4 + 4 unequal charges on the sphere S² with the Yukawa repulsion exp(−2r)/r

8 classical particles lie on the unit sphere in ℝ³: 4 of kind A with charge q = 1 and 4 of kind B with charge q = 10. A pair at chord distance r has the energy qq′ times exp(−2r)/r. Enclose the lowest total energy E₀.

Bounds are rounded outwards (lower ones down, upper ones up). Unless stated otherwise, gaps come from the printed bounds, and shares of the gap are rounded so that they add up.

Write exp(−2r)/r as f(t), with t = x·y = 1 − r²/2. The zonal polynomials of S² are P₁ = t, P₂ = (3t² − 1)/2, P₃ = (5t³ − 3t)/2, P₄ = (35t⁴ − 30t² + 3)/8, … By the addition theorem, Σ_ij z_i z_j P_k(t_ij) ≥ 0 for any weights z.

First take z = q. Then any h = Σ c_k P_k ≤ f with c₁, c₂, … ≥ 0 gives E₀ ≥ [1936c₀ − 404h(1)]/2, as Σq = 44 and Σq² = 404. That is the Delsarte–Yudin problem for M = 484/101 ≈ 4.792 equal particles. If their low multipoles vanished, a particle's partners would have Σ t^j = M⟨t^j⟩ − 1, with the uniform average ⟨t^j⟩, that is −1, 0.5974, −1, … The best h of degree m touches f at the nodes t of their Gauss or Radau rule, with weights w, and proves 202 Σ w f. The table uses the unrounded t and w.
m | t (w) | f(t) | lower bound
1 | −0.264 (3.79) | 0.02617 | 20.04
2 | −1 (0.53), −0.144 (3.26) | 0.009158, 0.03208 | 22.12

A single h touches f at the same t for all pairs, whatever their charges. Instead give pairs of the kinds a and b their own h_ab = c_ab + Σ G_k[a, b] P_k ≤ f. If the matrices G_k are positive semidefinite, each multipole term T_k = ½ Σ_ij q_i q_j G_k[a_i, a_j] P_k(t_ij) is nonnegative, and E is a constant plus Σ_pairs qq′(f − h_ab) + Σ T_k. A certificate of degree 3, checked in interval arithmetic, is
h_AA = 0.077034 + 0.25111 P₁ + 0.26436 P₂ + 0.21828 P₃
h_AB = 0.077778 + 0.12618 P₁ + 0.07831 P₂ + 0.0209 P₃
h_BB = 0.051367 + 0.06341 P₁ + 0.0232 P₂ + 0.00201 P₃
The G_k pass an exact positivity test, with determinants 1.5×10⁻⁶, 7.0×10⁻⁷, 1.9×10⁻⁶. The constant is qq′c_ab for each pair, less ½q² Σ_k G_k[a, a] for each particle:
E₀ ≥ 6 × 0.077034 + 160 × 0.077778 + 600 × 0.051367 − 2 × 0.73375 − 200 × 0.08862 = 24.535384.

Semidefinite programs give the best certificates. The middle columns are the dual optimum's nearest shell with at least 0.05 partners, as t (partners), and are uncertified.
degree | A around A | A around B | B around B | lower bound | seconds
1 | 0.152 (3) | −0.064 (4) | −0.318 (3) | 20.63 | 0.05
2 | 0.518 (3) | 0.205 (2.92) | −0.258 (2.82) | 23.911 | 0.07
3 | 0.722 (1) | 0.256 (3.05) | −0.27 (2.77) | 24.539 | 0.1
4 | 0.707 (1.3) | 0.26 (2.92) | −0.263 (2.77) | 24.612 | 0.1
7 | 0.716 (0.45) | 0.303 (2.96) | −0.277 (2.69) | 24.7874 | 0.2
14 | 0.718 (0.44) | 0.303 (2.97) | −0.277 (2.69) | 24.7875 | 0.6

The best of 800 numerical descents (point group Td) has its nearest pairs in these ranges (up to four in a row).
pairs | t (partners) | energy of all such pairs
A around A | −0.33 (3) | 0.14021
A around B | 0.33 (3), −1 (1) | 10.68802
B around B | −0.33 (3) | 14.02061
So 24.7875 ≤ E₀ ≤ 24.8489. Relative to the upper bound, the gap is 11% with a single h of degree 2, and with matrices 17% at degree 1, 3.8% at 2, 1.2% at 3, 0.95% at 4, 0.25% at 7 and 0.25% at 14.

From unrounded values, the last gap comes from T₄ (43%), f − h on BB pairs (25%), f − h on AB pairs (20%), T₃ (10%) and other terms, each no larger (2% in all). In the degree-14 certificate, the top eigenvectors of G₁, G₂, …, times the charges, weight a B 4.7, 2.83, 0.92, −0.68, −1.57, −1.11, 0.81 times as much as an A, against the charge ratio 10.